An interlayer exciton in a magnetic field

The carriers' planes are d = 1 apart, so v = 1/√(r² + 1). In excitonic units the relative motion in the continuum plane has H = −½∇² + V, with V = −v + 0.0078125r² for equal masses and zero pseudomomentum in a field B = 0.25. Enclose E, the third level with angular momentum m = 0.

Bounds are rounded outwards (lower ones down, upper ones up), and coefficients so as to lower each tangent and raise the parabola. Gaps and percentages come from the printed numbers.

Near 0, v ≈ 1 − 0.5r², and far out v ≈ 1/r − 0.5/r³. Since V ≥ −1/r, the Coulomb level with two nodes, n = 5/2, gives E ≥ −1²/(2·2.5²) = −2/25. V is convex in 1/r, so it lies above its tangent at r = 3.7, 0.303 − 1.692/r. Hence E ≥ 0.303 − 1.692²/(2·2.5²) ≥ 0.0739. V is concave in r², so it lies below the parabola −0.2443 + 0.01004r² that touches at r = 6. Its frequency is ω = √0.02008, so E ≤ −0.2443 + 5ω ≤ 0.4643.

Some values, each from the unrounded v:
r | r·v | V | tangent | parabola
0.2 | 0.196 | −0.980 | −8.16 | −0.244
0.5 | 0.447 | −0.892 | −3.08 | −0.242
1 | 0.707 | −0.699 | −1.39 | −0.234
3 | 0.949 | −0.246 | −0.261 | −0.154
4 | 0.970 | −0.118 | −0.120 | −0.0837
5 | 0.981 | −8.04e-4 | −0.0354 | 0.00670
8 | 0.992 | 0.376 | 0.0915 | 0.398
10 | 0.995 | 0.682 | 0.134 | 0.760
30 | 0.999 | 7.00 | 0.247 | 8.79

Temple's E ≥ ⟨H⟩ − variance/(ρ − ⟨H⟩) needs a floor ρ under all but three levels of m = 0. The tangent at r = 4.7, with n = 7/2, gives 0.5087 − 2.558²/(2·3.5²) ≥ 0.2416, which is below E. Counting nodes in a staircase below V gives ρ = 0.638.

Lehmann's and Ritz's bounds from (1 + αr)exp(−αr), with a geometric sequence of α chosen afresh in each row. The moments (uncertified) are Ritz's, and the variance is that of the mixture with the highest Temple bound. Gaps are relative to the last ⟨v⟩.
functions | first α | ratio | ⟨r⟩ | ⟨v⟩ | variance | lower | upper | gap/⟨v⟩ | seconds, given the α
3 | 0.63 | 1.2 | 5.69 | 0.288 | 0.060 | 0.10 | 0.46 | 1.4 | 0.05
4 | 0.7 | 1.2 | 6.16 | 0.234 | 0.023 | 0.31 | 0.42 | 0.43 | 0.05
5 | 0.9 | 1.2 | 5.15 | 0.269 | 0.014 | 0.335 | 0.382 | 0.19 | 0.06
7 | 0.7 | 1.2 | 5.36 | 0.253 | 0.0020 | 0.3658 | 0.3720 | 0.025 | 0.2
10 | 0.6 | 1.2 | 5.34 | 0.253 | 2.9e-4 | 0.36988 | 0.37065 | 0.0030 | 0.1
14 | 0.4 | 1.2 | 5.33 | 0.253 | 1.3e-4 | 0.37035 | 0.37052 | 6.7e-4 | 0.1
19 | 0.3 | 1.2 | 5.33 | 0.253 | 3.0e-6 | 0.370481 | 0.370492 | 4.3e-5 | 0.2

So 0.370481 ≤ E ≤ 0.370492. Half of the variance comes from r < 4.7 with three functions, and from r < 9.0 with 19. Relative to ⟨v⟩, the earlier lower bounds fall short of the best upper one by 178% (Coulomb) and 117% (tangent).

Varying B:
B | tangent | parabola | lower | upper
0.0875 | −0.0477 | 0.1203 | 0.04988 | 0.04992
0.175 | 0.0126 | 0.3014 | 0.21521 | 0.21529
0.25 | 0.0739 | 0.4643 | 0.37048 | 0.37050
0.35 | 0.1628 | 0.6866 | 0.58690 | 0.58708
0.7 | 0.507 | 1.4903 | 1.38349 | 1.38420